Bottom of the lowest band, from local energies, in a face-centred cubic lattice with space group F4̄3c

A particle in the infinite continuum has H = −∇² + V, where

V = 50 C₁ − 10 C₂
C₁ = sin 2x sin 2y sin 2z
C₂ = sin 5x sin 3y sin z − sin 5x sin y sin 3z + cyclic

Lengths are in units of a/2π and energies of (2πħ/a)²/2m, for a cube of side a. Reciprocal vectors G = (h, j, l) have integer entries that are all even or all odd, and |G|² = h² + j² + l². Bound the least energy E₀, which is measured from V's mean. “+ cyclic” adds the two images, under x → y → z → x, of all the terms before it in its sum.

Bounds are rounded outwards (lower ones down, upper ones up). Percentages come from the printed numbers.

Term by term V ≥ −(50×1 + 10×6) = −110, and subdividing the cell proves V ≥ v = −50.1. To improve on E₀ ≥ −50.1, write H = (∇ + ∇S)†·(∇ + ∇S) + ε, with S real and periodic. Here ε = V + ∇²S − |∇S|² is the local energy of exp(−S). The first term is nonnegative and annihilates exp(−S), so min ε ≤ E₀ ≤ max ε (Barta).

Build S from C₁. Each symmetrized wave C below has −∇²C = tC, so its coefficient in ∇Cᵢ·∇Cⱼ is that in CᵢCⱼ times (tᵢ + tⱼ − t)/2.

wave | t | size at most
C₁ | 12 | 1
C₂ | 35 | 6
C₃ = cos 4x + cos 4y + cos 4z | 16 | 3
C₄ = cos(4x + 4y) + cos(4x − 4y) + cyclic | 32 | 6
C₅ = cos 4x cos 4y cos 4z | 48 | 1

C₁² = 1/8 − (1/8) C₃ + (1/16) C₄ − (1/8) C₅, so |∇C₁|² = 3/2 − (1/2) C₃ − (1/4) C₄ + (3/2) C₅

For S = s₁C₁, ε has mean −1.5 s₁², and its terms include C₁ times 50 − 12 s₁ and C₂ times −10.

The coefficient 25/6 would make ∇²S cancel those terms of V. Tuned for a term-by-term estimate, S = C₁ gives
ε = −1.5 + 38 C₁ − 10 C₂ + 0.5 C₃ + 0.25 C₄ − 1.5 C₅.
The waves add up to at most 102.50 in size, so E₀ ≥ −104.0, which is no better than v.

Subdivision proves −38.1 ≤ ε ≤ 39 everywhere.

Since min ε is concave in S, it can be maximized numerically, and then proved by subdivision. The listed waves join S in order of their terms' sizes in the last ε above. The shortfall is measured from the upper end of −23.00 ≤ E₀ ≤ −22.99, which Ritz's method and a Schur complement give in 444 fully symmetric functions (the ground state is positive, so it has that symmetry).

waves in S | rounded coefficient of C₁ | E₀ ≥ | relative shortfall | time
C₁ | 1.0 | −38.1 | 66% | 0.3 s
+ C₂, C₃ | 1.8 | −26.5 | 15% | 0.7 s
+ C₄, C₅ | 2.4 | −25.7 | 12% | 0.7 s
+ 5 more from the previous row's ε | 2.5 | −24.9 | 8.3% | 1.1 s

Second-order perturbation theory gives −50²×(1/8)/12 − 10²×(3/4)/35 ≈ −28.18, which is provably too low, by about 23% of |E₀|.

Scale V by λ, and compare the first row's bound and relative shortfall with those of the Schur complement on the 12 functions of least t, which lowers λV among the rest to a floor proved afresh for each λ. Barta's bounds use the unrounded coefficients.

λ | E₀ at most | floor of λV | rounded coefficient in S | Barta | Schur
0.25 | −1.8123 | −12.6 | 0.57 | −8.61 (375%) | −1.8172 (0.27%)
1 | −22.99 | −50.1 | 1.0 | −38.1 (66%) | −27.2 (18%)
4 | −143 | −201 | 2.8 | −167 (17%) | −205 (43%)
16 | −683 | −801 | 6.6 | −722 (5.7%) | −938 (37%)

Barta's bound is the higher only at λ = 4 and 16.